Effective mass along ∇x from the ground state's density, in a rhombohedral lattice with space group R3̄m

In the infinite continuum, H = −∇² + (∇²√ρ)/√ρ has ground state √ρ, where

ρ = 1 − 0.15 C₁ + 0.25 C₂
C₁ = cos(x + z) + cos(y − z) + cos(x − y − z)
C₂ = cos(x − 2z) + cos(y + 2z) + cos(x − y + 2z)

The coordinates are the phases of the reciprocal basis vectors, in which ∇² = ∂x² + ∂x∂y + ∂y² + 0.75∂z². For small k along ∇x the lowest band is φ|k|². Bound φ = m/m*, which is also a mean-field condensate's superfluid fraction at this density.

Bounds are rounded outwards (lower ones down, upper ones up). Percentages come from the printed numbers.

For periodic u, the state √ρ exp(iκ(x + u)) has energy κ²J, where J = ⟨ρ|∇(x + u)|²⟩ is a mean over the cell. The best u is exact to order κ², so φ = min J. Subdivision and a term-by-term estimate prove 0.21 ≤ ρ ≤ 2.2, so φ ≥ 0.21. By Cauchy–Schwarz, any conserved current also gives a lower bound. A uniform one gives φ ≥ 1/⟨1/ρ⟩ ≥ 0.85. At fixed x, ρ averages to 1, so no u(x) improves on φ ≤ 1.

Any u has a residual r = ∇·ρ∇(x + u), and correcting it would lower J by exactly ⟨r (−∇·ρ∇)⁻¹ r⟩. Replacing ρ there by its extremes puts the minimum between J − R/0.21 and J − R/2.2, where R = ⟨r (−∇²)⁻¹ r⟩. These 17 waves are needed, with −∇²f = tf:

wave | t | mean square
f₁ = sin(x + z) | 1.75 | 1/2
f₂ = sin(y − z) + sin(x − y − z) | 1.75 | 1
f₃ = sin(x − 2z) | 4 | 1/2
f₄ = sin(y + 2z) + sin(x − y + 2z) | 4 | 1
f₅ = sin(2x − y) + sin(x + y) | 3 | 1
f₆ = sin(2x − z) | 4.75 | 1/2
f₇ = sin(2y + z) + sin(2x − 2y + z) | 4.75 | 1
f₈ = sin 3z | 6.75 | 1/2
f₉ = sin(2x + 2z) | 7 | 1/2
f₁₀ = sin(2y − 2z) + sin(2x − 2y − 2z) | 7 | 1
f₁₁ = sin(2x − y + 3z) + sin(x + y + 3z) | 9.75 | 1
f₁₂ = sin(2x − y − 3z) + sin(x + y − 3z) | 9.75 | 1
f₁₃ = cos(x − 2y) sin 3z | 9.75 | 1/4
f₁₄ = sin(x + 4z) | 13 | 1/2
f₁₅ = sin(y − 4z) + sin(x − y − 4z) | 13 | 1
f₁₆ = sin(2x − 4z) | 16 | 1/2
f₁₇ = sin(2y + 4z) + sin(2x − 2y + 4z) | 16 | 1

∇x·∇C₁ = −f₁ − 0.5 f₂ and ∇x·∇C₂ = −f₃ − 0.5 f₄. So u = 0 has r = 0.15 f₁ + 0.075 f₂ − 0.25 f₃ − 0.125 f₄ and R = 0.15²×(1/2)/1.75 + 0.075²×1/1.75 + 0.25²×(1/2)/4 + 0.125²×1/4 ≈ 0.02136, giving 0.898 ≤ φ ≤ 0.991. Next vary u in f₁, f₂, f₃ and f₄.

−∇·(C₁∇f₁) = f₄ + (3/4) f₅ + (7/4) f₉
−∇·(C₂∇f₁) = −(1/8) f₂ + (5/8) f₆ + (9/8) f₈ + (15/8) f₁₁
−∇·(C₁∇f₂) = 2 f₃ − f₄ + (3/4) f₅ + (7/4) f₁₀
−∇·(C₂∇f₂) = −(1/4) f₁ + (1/8) f₂ + (5/8) f₇ − (9/4) f₈ + (15/8) f₁₂ − (15/4) f₁₃
−∇·(C₁∇f₃) = f₂ + (7/4) f₆ − (9/4) f₈ + 3 f₁₂
−∇·(C₂∇f₃) = (3/4) f₅ + (13/4) f₁₅ + 4 f₁₆
−∇·(C₁∇f₄) = 2 f₁ − f₂ + (7/4) f₇ + (9/2) f₈ + 3 f₁₁ + 6 f₁₃
−∇·(C₂∇f₄) = (3/4) f₅ + (13/2) f₁₄ − (13/4) f₁₅ + 4 f₁₇

With coefficients c₁, c₂, c₃ and c₄, J = 1 − 0.15 c₁ − 0.15 c₂ + 0.25 c₃ + 0.25 c₄ + 0.875 c₁² − 0.0625 c₁c₂ − 0.3 c₁c₄ + 1.78125 c₂² − 0.3 c₂c₃ + 0.3 c₂c₄ + 2 c₃² + 4 c₄². Near its minimum, u = 0.082 f₁ + 0.041 f₂ − 0.059 f₃ − 0.03 f₄ has J ≈ 0.97962 and
r = 0.0000625 f₁ + 0.00018125 f₂ − 0.0017 f₃ + 0.00115 f₄ + 0.030525 f₅ − 0.0283 f₆ − 0.01428125 f₇ − 0.0003375 f₈ + 0.021525 f₉ + 0.0107625 f₁₀ − 0.0519375 f₁₁ − 0.04576875 f₁₂ + 0.0114375 f₁₃ + 0.04875 f₁₄ + 0.0235625 f₁₅ + 0.059 f₁₆ + 0.03 f₁₇.
Then R ≈ 0.00128 (its largest parts being 24% from f₅, 22% from f₁₁ and 17% from f₁₂), so 0.9735 ≤ φ ≤ 0.9791. The best u has the symmetry of ∇x·∇ρ, and all such waves up to a cutoff give:

symmetrized waves in u | J ≤ | φ ≥ | φ ≤ | width/(1 − φ) | time
5 with t ≤ 4 | 0.9794 | 0.9748 | 0.9789 | 19% | 1 ms
13 with t ≤ 7.75 | 0.9792 | 0.9754 | 0.9789 | 16% | 5 ms
31 with t ≤ 15.75 | 0.97858 | 0.97763 | 0.97849 | 4.0% | 1 ms
69 with t ≤ 27 | 0.978356 | 0.978291 | 0.978350 | 0.27% | 2 ms
156 with t ≤ 45.75 | 0.9783390 | 0.9783317 | 0.9783383 | 0.030% | 8 ms
347 with t ≤ 79 | 0.97833699 | 0.97833630 | 0.97833693 | 0.0029% | 24 ms

So 1.02214274 ≤ m*/m ≤ 1.02214341. Second order in ρ − 1 gives 1 − 0.02136, which is provably too high, by about 1.4% of 1 − φ. Along ∇z, φ lies in [0.9131, 0.9132], so that direction is heavier.

Changing the modulation gives:

ρ | second order | certified φ
1 − 0.075 C₁ + 0.125 C₂ | 0.9947 | [0.9947, 0.9948]
1 + 0.075 C₁ − 0.125 C₂ | 0.9947 | [0.9944, 0.9945]
1 + 0.25 C₂ | 0.9883 | [0.9877, 0.9878]
1 − 0.15 C₁ | 0.9904 | [0.9901, 0.9902]